Bounds on the magnetization curve of the spin-1/2 Heisenberg antiferromagnet on the ruby lattice with centred squares, J = (1/2, 1, 1)

Spins 1/2 sit on the infinite ruby lattice with centred squares. Its 2D cell has nine sites (A1 to A6, B1 to B3), and A4(0,1) is A4 shifted by (0,1) cells. Each cell's 24 bonds form three symmetry classes:
class 1, J₁ = 1/2: A1–A3, A1–A5, A2–A4, A2–A6, A3–A5, A4–A6 (making triangles)
class 2, J₂ = 1: A1–A2, A1–A4(0,1), A2–A3(−1,0), A3–A6(0,1), A4–A5(−1,0), A5–A6 (making hexagons)
class 3, J₃ = 1: A1–B1, A1–B2, A2–B1, A2–B3(−1,0), A3–B2, A3–B3, A4–B2(0,−1), A4–B3(−1,0), A5–B1, A5–B3, A6–B1, A6–B2(0,−1) (spokes, making a connected net)
H = Σ J Sᵢ·Sⱼ − h Σ Sᶻᵢ counts each bond once, with ħ = 1. Bound the ground-state energy per site e at every h ≥ 0, and the field h* at which all spins become polarized.

Decimal bounds and ranges are rounded outwards (lower ends down, upper ends up). Gaps and the trial energy's size come from the rounded bounds.

Let c₁, c₂, c₃ be the mean of ⟨S·S⟩ over each class, and m that of ⟨Sᶻ⟩, which by site letter is m = (2/3)m(A) + (1/3)m(B). Then e = (1/3)c₁ + (2/3)c₂ + (4/3)c₃ − hm. A piece with total spin T has Tᶻ ≤ T, so any rising line under its levels, plotted against T, is an operator inequality in Tᶻ. Averaged over the piece's symmetry copies, it holds for these means in any state. S₁, S₂, … are a piece's spins as listed, and a sum of spins shares its letter with its quantum number.

The bond A1–A3 has levels −3/4, 1/4 at T = 0, 1, so c₁ ≥ max[−3/4, 2m(A) − 3/4].
The bond A1–A2 likewise gives c₂ ≥ max[−3/4, 2m(A) − 3/4].
The bond A1–B1 likewise gives c₃ ≥ max[−3/4, m(A) + m(B) − 3/4].
(a) On the triangle {A1, A2, B1}, T = S₁+S₂+S₃ gives S₁·S₂ + S₁·S₃ + S₂·S₃ = (1/2)T(T+1) − 9/8. Its lowest level for each T is −3/4, 3/4 at T = 1/2, 3/2, and Tᶻ averages to 2m(A) + m(B). So
  c₂ + 2c₃ ≥ max[−3/4, 3m(A) + (3/2)m(B) − 3/2].
(b) The triangle {A1, A3, A5} has the levels of (a), and Tᶻ averages to 3m(A). So
  3c₁ ≥ max[−3/4, (9/2)m(A) − 3/2].

Minimizing e under these, with c₁ ≤ 1/4, c₂ ≤ 1/4, c₃ ≤ 1/4, |m(A)| ≤ 1/2 and |m(B)| ≤ 1/2, gives a broken line:
h | optimal c₁, c₂, c₃ | optimal m(A), m(B) | e ≥
0 to 3 | −1/4, 1/12, −5/12 | 1/6, 1/6 | −7/12 − (1/6)h
3 to 15/4 | −1/4, −1/12, −1/12 | 1/6, 1/2 | −1/4 − (5/18)h
above 15/4 | 1/4, 1/4, 1/4 | 1/2, 1/2 | 7/12 − (1/2)h
As e is concave in h, and its slope is at least −1/2, only the corners need proof, each by a positive combination of the inequalities:
  h = 0: e = (2/3)(c₂ + 2c₃) + (1/3)c₁ ≥ −1/2 − 1/12 = −7/12
  h = 3: e = (1/3)(2c₂ + 4c₃ − 6m(A) − 3m(B)) + (1/3)c₁ ≥ −1 − 1/12 = −13/12
  h = 15/4: e = (1/4)(−m(B)) + (1/3)(2c₂ + 4c₃ − 6m(A) − 3m(B)) + (1/6)(2c₁ − 3m(A)) ≥ −1/8 − 1 − 1/6 = −31/24

Trial states give upper bounds. In the cone state the spins have azimuth 0° at A1, 120° at A2, 240° at A3, 240° at A4, 120° at A5, 0° at A6, 240° at B1, 120° at B2, 0° at B3 in every cell, and one polar angle θ. So e ≤ −(7/24) sin²θ + (7/12) cos²θ − (1/2)h cos θ, which is least at cos θ = (2/7)h, up to 1.
State 1 has all spins up: c₁ = 1/4, c₂ = 1/4, c₃ = 1/4 and m = 1/2, so e ≤ 7/12 − (1/2)h.

The pieces are added one at a time below. Gaps are relative to 0.291, the size of the trial energy at h = 0. The last column is what the inequalities allow once e is at most the trial energy, before that is rounded.
h | e ≥ from bonds | with (a) | with (b) | e ≤ | gap | m over its saturated value
0 | −1.750 | −0.750 | −0.584 | −0.291 (cone) | 101% | ≤ 0.53
1 | −1.750 | −0.917 | −0.750 | −0.363 (cone) | 133% | ≤ 0.68
2 | −1.750 | −1.084 | −0.917 | −0.577 (cone) | 117% | ≤ 0.82
3 | −1.750 | −1.250 | −1.084 | −0.934 (cone) | 52% | 0.23 to 0.96

Above h = 15/4 the lower bound equals the polarized state's energy, so h* ≤ 15/4. The cone is lower than that state up to h = 7/2. Small tilts εu, with u = 6, −4, −4, −4, −4, 6, −1, −1, 0 on A1, A2, A3, A4, A5, A6, B1, B2, B3 and reversed with each step along the first axis, do better. As Σ(uᵢ − uⱼ)² is 400, 528 and 296 by class, they change a cell's energy by ε²/2 times hΣSᵢuᵢ² − ΣJSᵢSⱼ(uᵢ − uⱼ)² = 69h − 256, which is negative for h < 256/69. So 3.710 ≤ h* ≤ 3.750.